The Ising ferromagnet in a field on the bilayer trellis lattice, from its Lee–Yang zeros

The infinite bilayer trellis lattice has sites A, B, C and D in each cell (r₁,r₂). The bonds are A–A(1,0), A–B, A–C, A–C(−1,0), A–C(0,−1), B–B(1,0), B–D, B–D(−1,0), B–D(0,−1), C–C(1,0), C–D, D–D(1,0) and their translates, where a bare letter means cell 0. Relative to all spins up, each bond of unlike spins has weight u = e^(−2βJ) = 4/5, and each down spin z = e^(−2βh) = 1/4. Bound p = lim (ln Z)/N per site.

Bounds are rounded outwards (lower ones down, upper ones up), and the table's gaps come from the printed numbers.

By Lee and Yang all zeros lie at z = e^(iθ), so p is the mean of g(x) = ½ ln(9/16 + (1/4)x) over x = 2 − 2cos θ in [0, 4], and g's derivatives alternate in sign. The cluster expansion p = Σ bₖzᵏ gives cₖ = ⟨cos kθ⟩ = −k bₖ, and then ⟨x⟩ = 2 − 2c₁, ⟨x²⟩ = 6 − 8c₁ + 2c₂, and so on.

A cell has four sites of coordination 6, twelve bonds, four triangles and eleven four-rings. Expanding the density of down spins on Weitz's tree of self-avoiding walks gives:
b₁ = u⁶, so c₁ ≈ −0.2621
b₂ = 3u¹⁰ − (7/2)u¹², so c₂ ≈ −0.1632
b₃ = u¹² + 12u¹⁴ − 33u¹⁶ + (61/3)u¹⁸, so c₃ ≈ −0.1017
b₄ = u¹⁴ + (39/4)u¹⁶ + 40u¹⁸ − 250u²⁰ + 345u²² − 146u²⁴, so c₄ ≈ −0.05150
b₅ = u¹⁶ + 14u¹⁸ + 58u²⁰ + 19u²² − 1570u²⁴ + 3941u²⁶ − 3641u²⁸ + (5891/5)u³⁰, so c₅ ≈ −0.009439
b₆ = (3/2)u¹⁸ + (41/2)u²⁰ + (225/2)u²² + 137u²⁴ − (2317/2)u²⁶ − (14913/2)u²⁸ + (71399/2)u³⁰ − 56135u³² + 39018u³⁴ − (61435/6)u³⁶, so c₆ ≈ 0.01856
The next cₖ are about 0.0343, 0.0369.

For k = 0, 1, …, the moments mₖ = ⟨xᵏ⟩ begin 1, 39442/15625, then about 7.77073, 26.1093, 91.7451, 331.075. The means of (4 − x)xᵏ begin 23058/15625, then about 2.32642, 4.97366, 12.6920, 35.9055. These means, and the rules and series below, use the unrounded cₖ.

A Gauss, Radau or Lobatto rule replaces the spectrum by a few weighted nodes with the same moments up to order K, fixing none, one or both ends of x's range as nodes. The others are the roots of a polynomial that is orthogonal under the weight which vanishes at those ends. The rule integrates a Hermite interpolant of g, whose remainder has one sign, so rules with a node at 0 give lower bounds and the others upper bounds.
K = 1: Lobatto gives 0.3689 g(0) + 0.6311 g(4) ≈ −0.1061 + 0.1408, so p ≥ 0.034.
   Gauss gives g(2.524), so p ≤ 0.089.
K = 2: Radau gives 0.1800 g(0) + 0.82000 g(3.0784) ≈ −0.05178 + 0.11757, so p ≥ 0.0657.
   Radau gives 0.6089 g(1.576) + 0.3911 g(4) ≈ −0.0135 + 0.0873, so p ≤ 0.0738.
K = 3: Lobatto gives 0.09688 g(0) + 0.58438 g(2.1379) + 0.3187 g(4) ≈ −0.0279 + 0.0270 + 0.0711, so p ≥ 0.0702.
   Gauss, from the roots of x² − 4.6427x + 3.9487, gives 0.4154 g(1.121) + 0.58457 g(3.5213) ≈ −0.0355 + 0.1072, so p ≤ 0.0717.
K = 4: Radau, from the roots of x² − 5.19695x + 5.65500, gives 0.054312 g(0) + 0.440889 g(1.55106) + 0.50480 g(3.6459) ≈ −0.01562 − 0.01125 + 0.09792, so p ≥ 0.07105.
   Radau, from the roots of x² − 3.714137x + 2.484884, gives 0.30363 g(0.87533) + 0.45382 g(2.8388) + 0.242554 g(4) ≈ −0.037461 + 0.054628 + 0.054124, so p ≤ 0.07130.

Gaps are relative to the last row's midpoint, p ≈ 0.0712.
K | p ≥ | p ≤ | gap/p
5 | 0.071186 | 0.071231 | 0.063%
6 | 0.0712111 | 0.0712197 | 0.012%
7 | 0.0712159 | 0.0712177 | 0.0025%
8 | 0.07121689 | 0.07121723 | 0.00048%
These rules and 8 exact moments took 2 s. The cluster expansion begins with about 0.06554 + 0.005100 + 0.0005299 + 5.030×10⁻⁵ ≈ 0.07122. Over a range of z, K = 8 gives:
z | p ≥ | p ≤
1/10 | 0.027065 | 0.027066
1/4 | 0.071216 | 0.071218
1/2 | 0.156387 | 0.156483
3/4 | 0.2578 | 0.2597
9/10 | 0.3233 | 0.3300

The magnetization is M = ⟨(15/16)/(9/16 + (1/4)x)⟩. That function's derivatives have the opposite signs, so the K = 8 rules swap sides and give 0.8449400 ≤ M ≤ 0.8449456. Using only |cₖ| ≤ 1 beyond order 8 would leave a gap of 1.1×10⁻⁶ in p, 3.2 times the one in the row K = 8.